Uncertainty principles compared for a three-term power-law potential in five dimensions

(a) A particle in five dimensions has H = −∇² + V with V = r² + r/2 + 6/r (ħ²/2m = 1). E₀ is its lowest energy. Find which inequalities for the kinetic energy T bound E₀, and how well.
(b) As in (a), with V = 2r² + r/2 + 6/r.

Bounds are rounded outwards (lower ones down, upper ones up). Gaps and percentages come from the rounded numbers as printed.

(a) The ground state has no node, so work among radial states. Here ∇²ψ = ψ″ + 4ψ′/r, with weight r⁴.

The radial field r^q has divergence (q + 4)r^(q − 1), so Cauchy–Schwarz gives 4T⟨r^(2q)⟩ ≥ (q + 4)²⟨r^(q − 1)⟩². The power means ⟨r^k⟩^(1/k) grow with k.

Hardy, q = −1. T ≥ (9/4)⟨1/r²⟩, so H ≥ U = r² + r/2 + 6/r + 9/(4r²), and
  r²(U − 199/25) = r⁴ + r³/2 − 199r²/25 + 6r + 9/4 = r(r − 31/20)²(r + 18/5) + (319/400)(r − 5/3)² + 7r/750 + 5/144 ≥ 0
gives E₀ ≥ 199/25 = 7.96.

Coulomb, q = 0. With s = 1/⟨1/r⟩, T ≥ 4/s², while ⟨r²⟩ ≥ s², ⟨r⟩ ≥ s and ⟨1/r⟩ = 1/s. So ⟨H⟩ ≥ F = s² + s/2 + 6/s + 4/s², and
  s²(F − 69/8) = s⁴ + s³/2 − 69s²/8 + 6s + 4 = (s − 5/3)²(s² + 23s/6 + 1151/846) + (49/3384)(s − 82/21)² ≥ 0
gives E₀ ≥ 69/8 = 8.625.

Intermediate, q = 1/2. With s = ⟨r⟩, ⟨1/√r⟩² ≥ 1/s and T ≥ 81/(16s²), while ⟨r²⟩ ≥ s², ⟨r⟩ = s and ⟨1/r⟩ ≥ 1/s. So ⟨H⟩ ≥ F = s² + s/2 + 6/s + 81/(16s²), and
  s²(F − 9) = s⁴ + s³/2 − 9s² + 6s + 81/16 = s(s − 7/4)²(s + 4) + (31/16)(s − 50/31)² + 11/496 ≥ 0
gives E₀ ≥ 9.

Heisenberg, q = 1. With s = √⟨r²⟩, T ≥ 25/(4s²). But ⟨r⟩ ≤ s points the wrong way for r/2, so the minimum of s² + s/2 + 6/s + 25/(4s²), about 9.402, is not shown to be a bound.

Upper bound. The mean energy of any trial state is at least E₀. The state ψ = e^(−a²r²/2) has ⟨rⁿ⁺²⟩/⟨rⁿ⟩ = (n + 5)/(2a²) and ⟨r⟩ = 8/(3√π·a), and kinetic energy 5a²/2. So ⟨H⟩ = 5a²/2 + 5/(2a²) + 4/(3√π·a) + 8a/√π, which has a minimum near a = 0.862, and a = 5/6 gives E₀ ≤ 125/72 + 18/5 + 8/(5√π) + 20/(3√π) < 10.001.

A more flexible state does better. Take ψ = (1 − r/4)φ with φ = r^(11/4) e^(−5r/2), so that ψ′/φ = 5r/8 − 55/16 + 11/(4r). Averaging over the normalized φ², ⟨rⁿ⁺¹⟩/⟨rⁿ⟩ = (2n + 21)/10, so ⟨1/r²⟩ = 100/323, ⟨1/r⟩ = 10/19, ⟨r⟩ = 21/10, ⟨r²⟩ = 483/100, ⟨r³⟩ = 483/40 and ⟨r⁴⟩ = 13041/400. Then
  norm = ⟨r²/16 − r/2 + 1⟩ = 483/1600 − 21/20 + 1 = 403/1600
  kinetic = ⟨25r²/64 − 275r/64 + 3905/256 − 605/(32r) + 121/(16r²)⟩ = 483/256 − 1155/128 + 3905/256 − 3025/304 + 3025/1292 = 20997/41344
  potential = ⟨r⁴/16 − 15r³/32 + 3r²/4 + 7r/8 − 3 + 6/r⟩ = 13041/6400 − 1449/256 + 1449/400 + 147/80 − 3 + 60/19 = 3033/1520
and E₀ ≤ (20997/41344 + 3033/1520)/(403/1600) < 9.939.

So 9.000 ≤ E₀ ≤ 9.939, a gap of 32% of the zero-point energy (2.96). Numerically (uncertified) E₀ ≈ 9.8975. On the same scale the lower bounds 7.960, 8.625 and 9.000 miss it by 65%, 43% and 30%, and the upper bounds 10.001 and 9.939 by 3.5% and 1.4%.

(b) Hardy, q = −1. T ≥ (9/4)⟨1/r²⟩, so H ≥ U = 2r² + r/2 + 6/r + 9/(4r²), and
  r²(U − 249/25) = 2r⁴ + r³/2 − 249r²/25 + 6r + 9/4 = (r − 13/10)²(2r² + 57r/10 + 49/50) + (1/2)(r − 217/200)² + 83/16000 ≥ 0
gives E₀ ≥ 249/25 = 9.96.

Coulomb, q = 0. With s = 1/⟨1/r⟩, T ≥ 4/s², while ⟨r²⟩ ≥ s², ⟨r⟩ ≥ s and ⟨1/r⟩ = 1/s. So ⟨H⟩ ≥ F = 2s² + s/2 + 6/s + 4/s², and
  s²(F − 273/25) = 2s⁴ + s³/2 − 273s²/25 + 6s + 4 = s(s − 7/5)²(2s + 61/10) + (56/25)(s − 4/3)² + 13s/750 + 4/225 ≥ 0
gives E₀ ≥ 273/25 = 10.92.

Intermediate, q = 1/2. With s = ⟨r⟩, ⟨1/√r⟩² ≥ 1/s and T ≥ 81/(16s²), while ⟨r²⟩ ≥ s², ⟨r⟩ = s and ⟨1/r⟩ ≥ 1/s. So ⟨H⟩ ≥ F = 2s² + s/2 + 6/s + 81/(16s²), and
  s²(F − 183/16) = 2s⁴ + s³/2 − 183s²/16 + 6s + 81/16 = (s − 17/12)²(2s² + 37s/6 + 1/48) + 2(s − 19/12)² + 7s/432 + 47/6912 ≥ 0
gives E₀ ≥ 183/16 > 11.43.

Heisenberg, q = 1. With s = √⟨r²⟩, T ≥ 25/(4s²). But ⟨r⟩ ≤ s points the wrong way for r/2, so the minimum of 2s² + s/2 + 6/s + 25/(4s²), about 12.03, is not shown to be a bound.

Upper bound. The state ψ = e^(−a²r²/2) has ⟨rⁿ⁺²⟩/⟨rⁿ⟩ = (n + 5)/(2a²) and ⟨r⟩ = 8/(3√π·a), and kinetic energy 5a²/2. So ⟨H⟩ = 5a²/2 + 5/a² + 4/(3√π·a) + 8a/√π, which has a minimum near a = 1.04, and a = 1 gives E₀ ≤ 5/2 + 5 + 4/(3√π) + 8/√π = 15/2 + 28/(3√π) < 12.77.

So 11.43 ≤ E₀ ≤ 12.77, a gap of 32% of the zero-point energy (4.22). Numerically (uncertified) E₀ ≈ 12.649. On the same scale the lower bounds 9.96, 10.92 and 11.43 miss it by 64%, 41% and 29%, and the upper by 2.9%.